Error bounds on the occupation of 7σ in BeSi⁺

BeSi⁺ has a bond of 2.29 Å, with z pointing from Be to Si. Ĥ is the Coulomb Hamiltonian of 5 electrons (12 more are frozen) in 8 orbitals: 5σ² 6σ² 2π¹ of Hartree–Fock (ROHF) in cc-pVTZ, and the 5 virtual combinations closest to the ANO-RCC-MB space. Its rounded integrals define a finite-basis problem, not the continuum one. Energies are in mEh, with totals counted from E(ROHF) = −303.195 Eh. The spin-averaged Fock levels are 5σ −803 (74% on Si), 6σ −548 (59% on Si), 2π −330/−209, 7σ −219 (78% on Be), 3π −104/−91 and 8σ 90 (54% on Be). Percentages are uncertified weights of orbitals on atoms and, below, of vectors in excitations i → a of the ROHF determinant (only the largest are listed).

ψ is the lowest of 252 ²B₁ states (in C₂v), and A is the occupation of 7σ, the number of electrons in that orbital. Operators are projected on these states. Atomic orbitals are the valence ANO-RCC-MB functions, projected on the active orbitals and Löwdin-orthogonalized. Enclose ⟨A⟩ in ψ from the means E, a and standard deviations σ, Δ of Ĥ, A in trial states φ: configuration interaction truncated by excitation rank. A sharp floor under the second level may be used. Bounds are rounded outwards. Widths are taken from the printed bounds; other table entries, intermediate steps and diagnostics use unrounded values.

As an exception, ratios quoted in the text come from the printed numbers. Bounds on sin θ are rounded up, and the worst-case cos θ down.

The one-electron matrix of A has the rounded eigenvalues 0 (×7), 1. Filling the unrounded ones from either end with 3 up spins and 2 down spins gives A₋ = 0 ≤ A ≤ A₊ = 2. The determinant is an eigenstate of A, with Δ = 0, and its σ² = 175² is 17% 5σ 6σ → 2π 3π, 12% 6σ² → 7σ² and 10% 6σ² → 3π². The second ²B₁ level (76% 6σ → 7σ), rounded down, is β = 36. A verified Cholesky factorization of Ĥ − β plus a rank-one term proves that only ψ lies below it (this step needs the whole matrix, and is not timed below).

Write ψ = φ cos θ + χ sin θ, with χ ⊥ φ. Any admixture of levels above β adds to the spread of φ's energy, so (Temple, Eckart) tan θ ≤ σ/(β − E), which for CISD is 56.06/(36 + 49.8): at worst, sin θ = 0.548 and cos θ = 0.8364. If B ⪰ 0 has mean b in φ, Cauchy–Schwarz gives ⟨B⟩ ≥ ⟨ψ|B|φ⟩²/b ≥ (b cos θ − Δ sin θ)²/b for a positive bracket (Weinhold). Here a = 0.086 and Δ = 0.3661. For B = A the bracket is 0.086×0.8364 − 0.3661×0.548 = −0.129, which adds nothing to A₋. For B = 2 − A the bracket is 1.914×0.8364 − 0.3661×0.548 = 1.400, so ⟨A⟩ ≤ 2 − 1.400²/1.914 ≈ 0.98.

The same steps for each trial state, with the milliseconds taken to find it, give:
φ | dimension | ms | E | σ | a | Δ | sin θ ≤ | lower | upper
ROHF | 1 | <0.1 | 0.0 | 175 | 0.000 | 0 | 0.980 | A₋ | 1.92
CIS | 10 | 0.1 | −1.2 | 173 | 0.006 | 0.0754 | 0.978 | A₋ | 1.95
CISD | 60 | 0.3 | −49.8 | 56.1 | 0.086 | 0.366 | 0.548 | A₋ | 0.98
CISDT | 154 | 0.7 | −51.4 | 41.6 | 0.096 | 0.383 | 0.430 | A₋ | 0.74
CISDTQ | 233 | 2 | −52.8 | 5.81 | 0.101 | 0.394 | 0.0654 | 0.05 | 0.17

The width at CISDTQ is 118% of 0.102, the distance from ROHF's 0 to the uncertified true 0.102.

Diagonalization (uncertified) gives E₀ = −52.79 and ⟨A⟩ = 0.1016, and locates the slack. For some of the trial states, the table compares the bound on sin θ that an exact E₀ would allow with the true value, and then shows what the error χ is made of and how much it changes ⟨A⟩:
φ | E − E₀ | Eckart's √((E − E₀)/(β − E₀)) | true sin θ | χ | cosine of χ and (A − a)φ | linear term, sin 2θ ⟨χ, Aφ⟩ | ⟨A⟩ − a
CISD | 3.0 | 0.19 | 0.062 | 51% triples | 0.26 | 0.012 | 0.016
CISDT | 1.4 | 0.13 | 0.037 | 89% quadruples | 0.16 | 0.0044 | 0.0057
CISDTQ | 0.020 | 0.015 | 0.0035 | 95% 5-fold excitations | 0.050 | 0.00014 | 0.00015

At CISDT, the bound on sin θ is 12 times the truth: it allows for an error only 88.8 above E₀, while the root-mean-square excitation is 1120. For CISDT, (A − a)φ is 83% doubles and χ mainly quadruples, and taking the two as parallel overstates the linear term 6.2-fold.

With CISDTQ's sin θ ≤ 0.0654, other observables are bounded too:
observable | range | ROHF | a | Δ | lower | upper
mean square charge of Si, (n − 4)², where n counts the electrons in its valence atomic orbitals | [0, 16] | 0.92 | 0.84 | 1.08 | 0.70 | 1.05
spin population of Be, n↑ − n↓ on that atom for the largest S_z | [−2, 3] | 0.14 | 0.13 | 0.605 | 0.04 | 0.22

Varying Be–Si, with new orbitals, CISDTQ gives:
Be–Si | β − E | σ | sin θ ≤ | range | a | Δ | lower | upper
2.00 Å | 92 | 7.21 | 0.0779 | [0, 2] | 0.09 | 0.346 | 0.04 | 0.16
2.29 Å | 89 | 5.81 | 0.0654 | [0, 2] | 0.10 | 0.394 | 0.05 | 0.17
2.70 Å | 85 | 3.22 | 0.0379 | [0, 2] | 0.114 | 0.430 | 0.083 | 0.150
3.10 Å | 81 | 1.84 | 0.0226 | [0, 2] | 0.098 | 0.400 | 0.081 | 0.118
3.70 Å | 81 | 0.754 | 0.00930 | [0, 2] | 0.059 | 0.303 | 0.053 | 0.065